Forces and potentials from energy bounds for ¹A₁, ³B₂ and ¹B₂ in B₃¹³⁺ (isosceles triangle with apex angle 90°, R = 0.4 bohr)

Two electrons move in the continuum around fixed nuclei: B(1) and B(3) are each a distance R from B(2), at an angle of 90°, where R = 0.4. In atomic units Ĥ = h₁ + h₂ + 1/r₁₂, with h = −∇²/2 − 5/r_B(1) − 5/r_B(2) − 5/r_B(3). Energies omit the nuclear repulsion, 2·25/0.4 + 25/0.5657 ≈ 169.19. The point group is C2v, with B(1) at (0, 0.28, −0.09), B(2) at (0, 0, 0.19) and B(3) at (0, −0.28, −0.09). In each of the sectors ¹A₁ (totally symmetric), ³B₂ (transforming like y) and ¹B₂, the levels are E₀ ≤ E₁ ≤ …, with each multiplet counted once. What does an enclosure of E₀ prove about the exact state?

Bounds are rounded outwards (lower ones and ρ down, upper ones up), and the factor 2λ + 2c − s is rounded up. Relative widths come from the printed numbers.

Certified lower bounds on the levels of h include −40.230 (1a₁), −29.049 (1b₂), −25.026 (2a₁) and −13.274 (2b₂). Their sums bound the levels of Ĥ, as the repulsion is positive. Bazley's projection, 1/r₁₂ ≥ (Q r₁₂ Q)⁻¹ with Q spanned by the pairs of 38 orbitals, restores part of it:

sector | some low configurations without repulsion | Bazley's E₀ ≥ | Bazley's E₁ ≥
¹A₁ | (1a₁)² −80.460, 1a₁ 2a₁ −65.256, (1b₂)² −58.098 | −77.441 | −62.371
³B₂ | 1a₁ 1b₂ −69.279, 1b₂ 2a₁ −54.075, 1a₁ 2b₂ −53.504 | −67.307 | −52.203
¹B₂ | 1a₁ 1b₂ −69.279, 1b₂ 2a₁ −54.075, 1a₁ 2b₂ −53.504 | −66.306 | −52.165

A normalized ψ of K correlated Gaussians has λ = ⟨Ĥ⟩ and r = (Ĥ − λ)ψ. Even with half its kinetic energy, h is certified to stay above −54. So with T the electrons' kinetic energy and any s > 0, Ĥ + c ≥ (T + s)/2 for c = 108 + s/2. Given ρ ≤ E₁ and μ ≥ ⟨r|(Ĥ + c)⁻¹|r⟩, the weighted Temple inequality bounds λ − E₀ by ε = μ(ρ + c)/(ρ − λ). Where Bazley's bound on E₀ is closer, ε is the distance to that. The part χ of ψ orthogonal to the exact state lies above ρ and has ⟨χ|Ĥ − E₀|χ⟩ ≤ ε, so ‖χ‖² ≤ b = ε/(ρ − λ) and ⟨χ|T|χ⟩ ≤ τ = 2ε + (2λ + 2c − s)b. By hydrogen's inequality ⟨χ|1/r|χ⟩ ≤ ‖χ‖‖∇χ‖, its 1/r₁₂ is at most √(bτ), and its Σ1/r over both electrons twice that. For an operator A ≥ 0, √⟨A⟩ obeys the triangle inequality, so the exact mean lies between the two values (√⟨ψ|A|ψ⟩ ± √⟨χ|A|χ⟩)², once the larger is divided by 1 − b. Each step is rounded outwards, with μ covering the rounding of λ, and each ± has one more unit in its last digit for the rounding of the root before it.

¹A₁ has ρ = −62.38, s = 20 and c = 118. Some smaller bases give:

K | λ | μ | ε | b | τ | √(T in ψ) ± √τ | exact T
32 | −77.2152 | 0.0123 | 0.0462 | 0.00312 | 0.285 | 5.433 ± 0.535 | [23, 36]
64 | −77.21938 | 0.00133 | 0.00499 | 0.000337 | 0.0308 | 5.434 ± 0.177 | [27.6, 31.5]
128 | −77.219816 | 0.000137 | 0.000514 | 3.47×10⁻⁵ | 0.00317 | 5.4339 ± 0.0565 | [28.9, 30.2]

At K = 256 (84 s), λ = −77.2198582 and μ = 1.69×10⁻⁵. Rounding up, ε = 0.0000634, b = 0.0000634/14.8398582 = 4.28×10⁻⁶, τ = 2·0.0000634 + 61.57·4.28×10⁻⁶ = 0.000391 and √(bτ) = 4.10×10⁻⁵.

A | mean in ψ | its root ± √(bound in χ) | exact mean | relative width
T | 29.52765 | 5.4339 ± 0.0199 | [29.31, 29.75] | 1.5%
1/r₁₂ | 3.100702 | 1.76088 ± 0.00642 | [3.078, 3.124] | 1.5%
Σ1/r_B(1) | 6.578137 | 2.56479 ± 0.00907 | [6.531, 6.625] | 1.4%
Σ1/r_B(2) | 8.813369 | 2.96873 ± 0.00907 | [8.75, 8.87] | 1.4%

³B₂ has ρ = −52.21, s = 20 and c = 118. Some smaller bases give:

K | λ | μ | ε | b | τ | √(T in ψ) ± √τ | exact T
32 | −67.2255 | 0.0103 | 0.0452 | 0.00302 | 0.337 | 6.049 ± 0.582 | [29, 45]
64 | −67.22906 | 0.00116 | 0.00509 | 0.000339 | 0.0379 | 6.049 ± 0.196 | [34.2, 39.1]
128 | −67.229441 | 0.000132 | 0.000579 | 3.86×10⁻⁵ | 0.00431 | 6.0491 ± 0.0658 | [35.7, 37.4]

At K = 256 (87 s), λ = −67.2294818 and μ = 1.80×10⁻⁵. Rounding up, ε = 0.0000789, b = 0.0000789/15.0194818 = 5.26×10⁻⁶, τ = 2·0.0000789 + 81.55·5.26×10⁻⁶ = 0.000587 and √(bτ) = 5.56×10⁻⁵.

A | mean in ψ | its root ± √(bound in χ) | exact mean | relative width
T | 36.59208 | 6.0491 ± 0.0244 | [36.29, 36.89] | 1.6%
1/r₁₂ | 1.979875 | 1.40708 ± 0.00747 | [1.958, 2.001] | 2.2%
Σ1/r_B(1) | 7.13670 | 2.6715 ± 0.0107 | [7.07, 7.20] | 1.8%
Σ1/r_B(2) | 6.88688 | 2.6243 ± 0.0107 | [6.83, 6.95] | 1.7%

¹B₂ has ρ = −52.17, s = 20 and c = 118. Some smaller bases give:

K | λ | μ | ε | b | τ | √(T in ψ) ± √τ | exact T
32 | −66.0164 | 0.0144 | 0.0685 | 0.00495 | 0.553 | 5.992 ± 0.745 | [27, 46]
64 | −66.02172 | 0.00160 | 0.00761 | 0.000550 | 0.0614 | 5.993 ± 0.249 | [32.9, 39.0]
128 | −66.022266 | 0.000161 | 0.000766 | 5.53×10⁻⁵ | 0.00618 | 5.9927 ± 0.0788 | [34.9, 36.9]

At K = 256 (88 s), λ = −66.022316 and μ = 2.23×10⁻⁵. Rounding up, ε = 0.000106, b = 0.000106/13.852316 = 7.66×10⁻⁶, τ = 2·0.000106 + 83.96·7.66×10⁻⁶ = 0.000856 and √(bτ) = 8.10×10⁻⁵.

A | mean in ψ | its root ± √(bound in χ) | exact mean | relative width
T | 35.91302 | 5.9927 ± 0.0294 | [35.56, 36.27] | 2.0%
1/r₁₂ | 3.096570 | 1.75971 ± 0.00901 | [3.064, 3.129] | 2.1%
Σ1/r_B(1) | 6.96854 | 2.6398 ± 0.0129 | [6.90, 7.04] | 2.0%
Σ1/r_B(2) | 7.06930 | 2.6588 ± 0.0129 | [7.00, 7.14] | 2.0%

The total energy E is E₀ ∈ [λ − ε, λ] plus the centres' own [169.1941, 169.1942]. The virial theorem gives the force on a uniform stretch, −R dE/dR = E + ⟨T⟩:

state | E | E + ⟨T⟩ | dE/dR | the frame tends to
¹A₁ | [91.9741, 91.9744] | [121.2841, 121.7244] | [−304.4, −303.2] | expand
³B₂ | [101.9645, 101.9648] | [138.2545, 138.8548] | [−347.2, −345.6] | expand
¹B₂ | [103.1716, 103.1719] | [138.7316, 139.4419] | [−348.7, −346.8] | expand

The exact means are ordered (with overlapping ones in braces) as follows.
T: ¹A₁ < ¹B₂ < ³B₂
1/r₁₂: ³B₂ < {¹B₂, ¹A₁}
Σ1/r_B(1): ¹A₁ < ¹B₂ < ³B₂
Σ1/r_B(2): ³B₂ < ¹B₂ < ¹A₁